Ground state of 16 particles with the inverse-cube repulsion 1/r³ on a prolate spheroid

16 identical classical particles lie on the spheroid ρ² + (z/2)² = 1 (ρ is the distance from the z axis). Each of the 120 pairs adds v = 1/r³, with r the straight-line distance. Enclose the lowest energy E₀ over all configurations.

Bounds are rounded outwards (lower ones down, upper ones up). Gaps come from the printed bounds.

The tangent in r² at r = 2.92 gives v ≥ 0.10041 − 0.0070661r² (rounded outwards). All points lie in a ball of squared radius 4, so Σ_pairs r² ≤ 1024, and E₀ ≥ 4.8. A regular 16-gon at ρ = 1 has the distances 0.39, 0.765, 1.111, 1.414, 1.663, 1.848, 1.962, 2. Unrounded, they give v = 16.83, 2.230, 0.7289, 0.3536, 0.2175, 0.1585, 0.1325, 0.1250, so E₀ ≤ 332.

The best of 600 numerical descents (point group C2), with its particles grouped by place on the meridian, and with distances and energies from the unrounded positions:
particles | ρ | z | azimuths φ (°) | nearest r | Σv within
1 | 0.182 | 1.967 | 212 | 1.021 | 0
2 | 0.7 to 0.77 | 1.27 to 1.42 | 0 95 | 1.02 to 1.1 | 0.752
2 | 0.86 to 0.87 | 0.99 to 1.01 | 176 257 | 1.1 to 1.12 | 0.703
2 | 0.97 to 0.99 | 0.33 to 0.48 | 49 324 | 1.1 to 1.15 | 0.423
2 | 0.999 | −0.08 to 0.08 | 121 203 | 1.168 | 0.428
2 | 0.97 to 0.99 | −0.48 to −0.33 | 0 275 | 1.1 to 1.15 | 0.423
2 | 0.86 to 0.87 | −1.01 to −0.99 | 68 149 | 1.1 to 1.12 | 0.703
2 | 0.7 to 0.77 | −1.42 to −1.27 | 229 324 | 1.02 to 1.1 | 0.752
1 | 0.182 | −1.967 | 112 | 1.021 | 0
Pairs between rows add 28.915. The total, verified and rounded up, gives E₀ ≤ 33.10.

Let K(x, x′) = Σ_m K_m(s, s′) cos m(φ − φ′), s being the place on the meridian. If each K_m is a positive semidefinite form in a few functions of s, then Σ_ij K, with i = j included, is a sum of squares. Subtracting it and sharing the one-body terms among the pairs gives E₀ ≥ 120 min [v − 2K(x, x′) + W(x) + W(x′)] with W = −K(x, x)/15. With functions adapted to the trial configuration above, a semidefinite program picks K at sampled positions, and the minimum is then bounded rigorously on small cells that cover all positions. Its dual, the relaxed optimum, is a pair distribution that no configuration need have. The table gives its (uncertified) particle count and mean z in zones cut midway between the rows above, omitting zones with under 0.01 and merging neighbours whose means nearly coincide. Gaps are relative to 16a|v′(a)| = 36.1, with a = 1.10 the median nearest distance.
functions for m = 0, 1, … | relaxed optimum | lower bound | gap | seconds
5 2 1 | 0.74 at 1.86, 3.14 at 1.49, 0.27 at 0.93, 1.1 at 0.47, 4.75 at 0.01, 1.94 at −0.33, 0.04 at −0.88, 3.01 at −1.45, 1.01 at −1.85 | 22.1 | 30% | 6.1
6 4 2 1 | 1.09 at 1.99, 2.26 at 1.36, 1.41 at 0.96, 2.11 at 0.41, 2.29 at ≈0, 2.04 at −0.4, 1.18 at −0.92, 2.54 at −1.33, 1.08 at −1.99 | 28.32 | 13% | 7.6
9 6 5 3 1 | 0.99 at 1.98, 3.96 at 1.18, 1.05 at 0.51, 4.01 at ≈0, 1.04 at −0.52, 3.96 at −1.18, 0.99 at −1.99 | 32.33 | 2.1% | 9.0
12 9 8 7 5 3 1 | 0.93 at 1.98, 2.47 at 1.31, 1.55 at 1, 1.58 at 0.46, 2.97 at ≈0, 1.59 at −0.47, 1.52 at −1, 2.46 at −1.31, 0.93 at −1.98 | 32.73 | 1.0% | 14
13 12 12 11 9 8 6 4 2 1 | 0.99 at 1.97, 2.19 at 1.32, 1.76 at 1, 1.73 at 0.44, 2.7 at ≈0, 1.71 at −0.45, 1.69 at −0.99, 2.24 at −1.32, 0.99 at −1.96 | 32.80 | 0.83% | 17

Of the best kernel's gap of 0.30 (with shares from unrounded values), 33% is the trial's Σ_ij K, led by m = 3 (11%), m = 1 (7%) and m = 2 (7%). Passing from sampled positions to whole cells loses 19%, and the rest is pairs above the minimum.

The number n of particles with |z| < 2 cos(5π/16) ≈ 1.111 is 10 in the trial and 9.03 in the best kernel's relaxed optimum. Adding up the table's zones by their means would give 9.59, but the cut runs through a zone. Once n is fixed, pairs with two, one or no particles there can have separate minima. For n = 10 a new kernel gives 45 × 0.27344 + 60 × 0.27342 + 15 × 0.27338 ≥ 32.81. One more kernel is made for n = 0 to 9 together and one for n = 11 to 16 together (45 s in all), and each n takes the best bound from any kernel, the earlier ones included:
n | E, at least
0 to 1 | 32.82
2 to 11 | 32.81
12 | 32.82
13 to 14 | 32.83
15 to 16 | 32.84
No value of n is ruled out. In all, 32.81 ≤ E₀ ≤ 33.10, a gap of 0.80% against the tangent's 78%.